Free energy of the four-level solid-on-solid model on the square lattice

The infinite square lattice has a site at each integer (x,y). Bonds join sites that differ by (1,0) or (0,1). Each site has a height h = 0 to 3, with steps gᵢⱼ = |hᵢ − hⱼ|, and eᵢ is 1 at either wall (h = 0 or 3) and 0 between them. The Boltzmann weight has a factor (1/2)^gᵢⱼ for each bond and (1/3)^eᵢ for each site. Bound κ = lim Z^(1/N), where Z sums these weights on a rectangle of N sites with free boundaries. The free energy per site is −kT ln κ.

Bounds are rounded outwards (lower ones down, upper ones up). Gaps and percentages come from the printed numbers.

Let λₙ and μₙ be the growth factors of Z per row on an open strip and on a cylinder, with rows of n sites. Building Z column by column instead uses a matrix S that is symmetric, because the weights are mirror symmetric. It is also positive semidefinite, by Schur's product theorem, since the matrix of weights along a bond of a row is. Rayleigh's principle for S, with half of a strip as trial vector, gives κ^(n−m) ≥ λₙ/λₘ for any m < n, and tr Sⁿ gives κⁿ ≤ μₙ (Calkin–Wilf).

Each growth factor is the top eigenvalue of a transfer matrix T. Rows equivalent under spatial symmetry or exchanging 0 with 3 and 1 with 2 form one class. Entry (i, j) sums the weights of all rows of class j that can follow one of class i.

Strip of 1, on 0, 1: 8T = [3 6; 2 12], so λ₁ = (15 + √129)/16 ≈ 1.6474.
Strip of 2, on 00, 01, 02, 03, 11, 12: 4608T = [520 816 240 16 1440 576; 272 1056 336 20 2880 1152; 160 672 528 34 2304 1440; 128 480 408 65 1152 720; 160 960 384 16 5760 2304; 128 768 480 20 4608 2880] maps (7, 12, 11, 6, 22, 20) to (59368, 104792, 94684, 51278, 189760, 174488), so 59368/7 ≤ 4608λ₂ ≤ 104792/12. Numerically, λ₂ ≈ 1.8787.
Cylinder of 2, joined both ways round, on 00, 01, 02, 03, 11, 12: 36864T = [4160 3264 480 16 11520 2304; 2176 4224 672 20 23040 4608; 1280 2688 1056 34 18432 5760; 1024 1920 816 65 9216 2880; 1280 3840 768 16 46080 9216; 1024 3072 960 20 36864 11520] maps (15, 27, 23, 12, 51, 44) to (850656, 1540176, 1309944, 683484, 2896320, 2507568), so 850656/15 ≤ 36864μ₂ ≤ 1540176/27. Numerically, μ₂ ≈ 1.5416.

Each eigenvalue lies between a Rayleigh quotient and the largest ratio (Tv)ᵢ/vᵢ of a positive vector (Collatz–Wielandt), and what follows uses those enclosures unrounded, or the exact values. The table takes the best m, and gives the least gap so far in ln κ over the estimated entropy, Δ ≈ 0.63 per site.
n | m | κ ≥ | κ ≤ | gap/Δ | time
2 | 1 | 1.1404 | 1.2417 | 14% | <0.01 s
3 | 2 | 1.1674 | 1.1921 | 3.3% | <0.01 s
4 | 3 | 1.1692 | 1.1787 | 1.3% | <0.01 s
5 | 4 | 1.1694 | 1.1738 | 0.60% | 0.03 s
6 | 5 | 1.1694 | 1.1717 | 0.31% | 0.1 s
7 | 6 | 1.1695 | 1.1707 | 0.16% | 0.5 s
8 | 7 | 1.16951 | 1.17012 | 0.083% | 2 s
9 | 8 | 1.16951 | 1.16985 | 0.046% | 9 s

Altogether 0.15658 ≤ ln κ ≤ 0.15688. Averaging each interaction independently, like Pauling, gives κ ≈ 8/3 × (153/256)² = 0.95251, whose logarithm lies 33% of Δ below the lower bound.